Spectral gap of a quantum graph with seven vertices and 13 wires

The wires are BC, DG of length 1; EF of length 2; AB, AD, BD, BF, CD, EG of length 3; AC, CF, DE, FG of length 4. The Hamiltonian is −d²/dx², with ψ continuous and outgoing slopes that add up to zero at each vertex, so λ₁ = 0. Bound the gap λ₂. Does deleting a wire raise it or lower it?

Bounds are rounded outwards (lower ones down, upper ones up). Percentages and ratios come from the printed bounds.

No single cut disconnects the graph, so rearrangement compares it with a ring of the same length 38: λ₂ ≥ π²/361 ≥ 0.0273.

From above, take ψ linear on each wire, with A = 12, B = 6, C = 7, D = −1, E = −12, F = −7, G = −7.

wire | ℓ | ∫ψ′² | ∫ψ | ∫ψ²
AB | 3 | 12 | 27 | 252
AC | 4 | 25/4 | 38 | 1108/3
AD | 3 | 169/3 | 33/2 | 133
BC | 1 | 1 | 13/2 | 127/3
BD | 3 | 49/3 | 15/2 | 31
BF | 3 | 169/3 | −3/2 | 43
CD | 3 | 64/3 | 9 | 43
CF | 4 | 49 | 0 | 196/3
DE | 4 | 121/4 | −26 | 628/3
DG | 1 | 36 | −4 | 19
EF | 2 | 25/2 | −19 | 554/3
EG | 3 | 25/3 | −57/2 | 277
FG | 4 | 0 | −28 | 196
all | 38 | 917/3 | −5/2 | 1865

With its mean removed, λ₂ ≤ (917/3)/(1865 − (−5/2)²/38) = 139384/850365 ≤ 0.1640.

On all such functions, ∫ψ′² − 0.15∫ψ² has the diagonal (0.4167, 1.5, 1.233, 1.55, 0.6333, 0.6833, 1.183) and the off-diagonals −1.025 for ℓ = 1, −0.55 for ℓ = 2, −0.4083 for ℓ = 3 and −0.35 for ℓ = 4. Of its pivots 0.417, 1.10, −0.762, 4.61, 0.607, 0.592, 0.398, one is negative, so these functions' gap exceeds 0.15. The rest of a general ψ vanishes at the vertices, adds its energy without a cross term, and costs at least π²/16. By Cauchy–Schwarz, 1/λ₂ ≤ 1/0.15 + 16/π², so λ₂ ≥ 0.1206. Dividing the wires into equal elements, the same two arguments give:

length | nodes | lower | upper | width/upper | time
1 | 32 | 0.1421 | 0.1443 | 1.5% | 2 ms
1/2 | 70 | 0.14243 | 0.14296 | 0.37% | 5 ms
1/4 | 146 | 0.14250 | 0.14264 | 0.098% | 20 ms
1/8 | 298 | 0.142523 | 0.142557 | 0.024% | 70 ms

On a wire of length ℓ, a solution of energy k² is fixed by its end values, which allows an exact count. The number of levels below k² is Σ⌊kℓ/π⌋ plus the number of negative Gaussian pivots of the vertex matrix with diagonal Σ cot kℓ and off-diagonals −1/sin kℓ.

Here every kℓ is below π, so only the pivots count.

k | pivots, A to G | count
0.37753 | 0.998, 2.71, −3.29, 9.95, 1.49, 1.23, 8.2×10⁻⁵ | 1
0.37754 | 0.998, 2.71, −3.29, 9.95, 1.49, 1.23, −0.00086 | 2

The count alone gives 0.1425289 ≤ λ₂ ≤ 0.1425365, and its lower bound is 5.2 times the first one.

Deleting a wire removes both a connection and some length. The same count is repeated for each wire.

deleted | trial ψ at its vertices | new λ₂ ≥ | new λ₂ ≤ | change of midpoint
CF | 7, −7 | 0.12298 | 0.12299 | −14%
AD | 12, −1 | 0.11382 | 0.11383 | −20%
BF | 6, −7 | 0.11354 | 0.11355 | −20%
DE | −1, −12 | 0.14000 | 0.14001 | −1.8%
CD | 7, −1 | 0.13154 | 0.13156 | −7.7%
BD | 6, −1 | 0.13376 | 0.13377 | −6.2%
AB | 12, 6 | 0.15074 | 0.15075 | +5.8%
DG | −1, −7 | 0.084925 | 0.084926 | −40%
AC | 12, 7 | 0.17362 | 0.17363 | +22%
EF | −12, −7 | 0.12038 | 0.12039 | −16%
EG | −12, −7 | 0.15542 | 0.15543 | +9.0%
BC | 6, 7 | 0.14351 | 0.14352 | +0.69%
FG | −7, −7 | 0.15743 | 0.15744 | +10%

Among these, the largest rise is 22%, for AC, and the largest fall is 40%, for DG.